Weighted Anderson clusters for the spin-½ Heisenberg AB₂ chain

Each cell n ∈ ℤ has spins aₙ, bₙ and cₙ of length ½ (ħ = 1), and

H = Σₙ [aₙ·bₙ + aₙ·cₙ + bₙ·aₙ₊₁ + cₙ·aₙ₊₁].

Bound the ground-state energy per cell, e, by sharing each coupling among its copies in a finite cluster, equally and then optimally.

Gaps and percentage ranges come from the printed, rounded bounds, and the ranges are rounded outwards (lower ends down, upper ends up).

If the translates of K add up to H, then e is at least K's lowest level. All bounds are verified and rounded outwards. On the consecutive sites a₁, b₁, c₁, a₂ (written a₁…a₂), equal shares give

K = a₁·b₁ + a₁·c₁ + b₁·a₂ + c₁·a₂.

For total spin 0, with a₁ + b₁ of length 0 or 1, the matrix is [[−3/2, −√3/2], [−√3/2, −1/2]]. The sectors of K begin at −2 for total spin 0 (2 multiplets), −1 for 1 (3) and 1 for 2 (1). So e ≥ −2.

On a₁…b₂, equal shares give

K = (1/2) (a₁·b₁ + a₂·b₂) + a₁·c₁ + b₁·a₂ + c₁·a₂.

The sectors of K begin at −1.826 for total spin ½ (5 multiplets), −0.931 for 3/2 (4) and 1 for 5/2 (1). The lowest is a root of 8λ³ + 16λ² + 2λ − 1. So e ≥ −1.826.

The lowest multiplet has ⟨a₁·b₁⟩ = −0.38 and ⟨a₂·b₂⟩ = −0.21. To first order, moving part of a positive coupling to a copy with a higher mean raises the level. Optimizing and rounding gives

K = 0.25 a₁·b₁ + 0.75 a₂·b₂ + a₁·c₁ + b₁·a₂ + c₁·a₂.

The sectors of K begin at −(3 + 3√2)/4 ≈ −1.811 for total spin ½, −0.983 for 3/2 and 1 for 5/2. So e ≥ −1.811.

Matrix-product states of bond dimension χ give e ≤ −1.337 (χ = 2), −1.4537 (χ = 4) and −1.4540 (χ = 8 to 48). For 14 of the 29 clusters tried, picked by their results, the table has the lower bound with equal shares, that level's total spin, and the bound with optimized shares. A gap is the distance to −1.4540 as a fraction of |e| ≈ 1.4540.

cluster | spins | states | equal shares | total spin | gap | optimized | gap | time
a₁…a₂ | 4 | 16 | −2 | 0 | 38% | −2 | 38% | 0.01 s
b₁…c₂ | 5 | 32 | −1.5 | 3/2 | 3.2% | −1.5 | 3.2% | 0.01 s
a₁…c₂ | 6 | 64 | −1.624 | 1 | 12% | −1.5 | 3.2% | 0.04 s
b₁…b₃ | 7 | 128 | −1.571 | 3/2 | 8.0% | −1.498 | 3.0% | 0.06 s
b₁…c₃ | 8 | 256 | −1.479 | 2 | 1.7% | −1.477 | 1.6% | 0.08 s
a₁…c₃ | 9 | 512 | −1.559 | 3/2 | 7.2% | −1.476 | 1.5% | 0.2 s
b₁…b₄ | 10 | 1024 | −1.521 | 2 | 4.6% | −1.475 | 1.4% | 0.3 s
a₁…b₄ | 11 | 2048 | −1.569 | 3/2 | 7.9% | −1.474 | 1.4% | 0.5 s
b₁…c₄ | 11 | 2048 | −1.471 | 5/2 | 1.2% | −1.467 | 0.89% | 0.4 s
c₁…a₅ | 11 | 2048 | −1.569 | 3/2 | 7.9% | −1.474 | 1.4% | 0.5 s
a₁…c₄ | 12 | 4096 | −1.529 | 2 | 5.2% | −1.467 | 0.89% | 3 s
b₁…b₅ | 13 | 8192 | −1.501 | 5/2 | 3.2% | −1.466 | 0.83% | 4 s
b₁…c₅ | 14 | 16384 | −1.467 | 3 | 0.89% | −1.4620 (unconverged) | 0.55% | 10 s
a₁…b₅ | 14 | 16384 | −1.541 | 2 | 6.0% | −1.466 | 0.83% | 8 s

So −1.4620 ≤ e ≤ −1.4540. The lower bound comes from the row b₁…c₅, by a separate certificate that is not printed. The cluster a₁…b₄, which cuts b₀·a₁, c₀·a₁ on the left and a₄·c₄, b₄·a₅ on the right, leaves an optimized gap of 0.0200, which is 1.5 times the 0.0130 of b₁…c₄, which cuts a₁·b₁, a₁·c₁ on the left and b₄·a₅, c₄·a₅ on the right. On b₁…c₄ optimizing gains 0.004. With the rest kept equal, reweighting aₙ·bₙ alone recovers 14% of the unrounded gain; aₙ·cₙ alone, 14%; bₙ·aₙ₊₁ alone, 14%; cₙ·aₙ₊₁ alone, 14% (separate gains need not add up).

On a₁…b₅, the rounded shares below, listed from left to right, prove e ≥ −1.466. At the optimum, some state of the lowest level gives all copies of a term one mean. The means are uncertified.

term | copies' means at equal shares | new shares | common mean at the optimum | trial state
aₙ·bₙ | −0.44, −0.30, −0.32, −0.32, −0.38 | 0.01, 0.25, 0.48, 0.25, 0.01 | −0.366 | −0.364
aₙ·cₙ | −0.54, −0.35, −0.37, −0.37 | 0.01, 0.26, 0.48, 0.25 | −0.368 | −0.364
bₙ·aₙ₊₁ | −0.40, −0.39, −0.39, −0.44 | 0.22, 0.47, 0.29, 0.02 | −0.366 | −0.364
cₙ·aₙ₊₁ | −0.35, −0.37, −0.37, −0.41 | 0.22, 0.47, 0.29, 0.02 | −0.365 | −0.364

The classical energy is −1, so fluctuations deepen it by 45.4 to 46.2%. Linear spin-wave theory gives −1.4365, above [−1.4620, −1.4540].

With coupling J on cₙ·aₙ₊₁, the cluster a₁…b₂ has these rounded best shares. The upper bounds use χ ≤ 16.

J | equal-share bound | shares of aₙ·bₙ | e ≥ | e ≤
0.25 | −1.622 | 7/12, 5/12 | −1.620 | −1.242
0.5 | −1.673 | 0.5, 0.5 | −1.673 | −1.299
1.5 | −2.041 | 0.25, 0.75 | −1.989 | −1.661
2 | −2.305 | 0, 1 | −2.198 | −1.914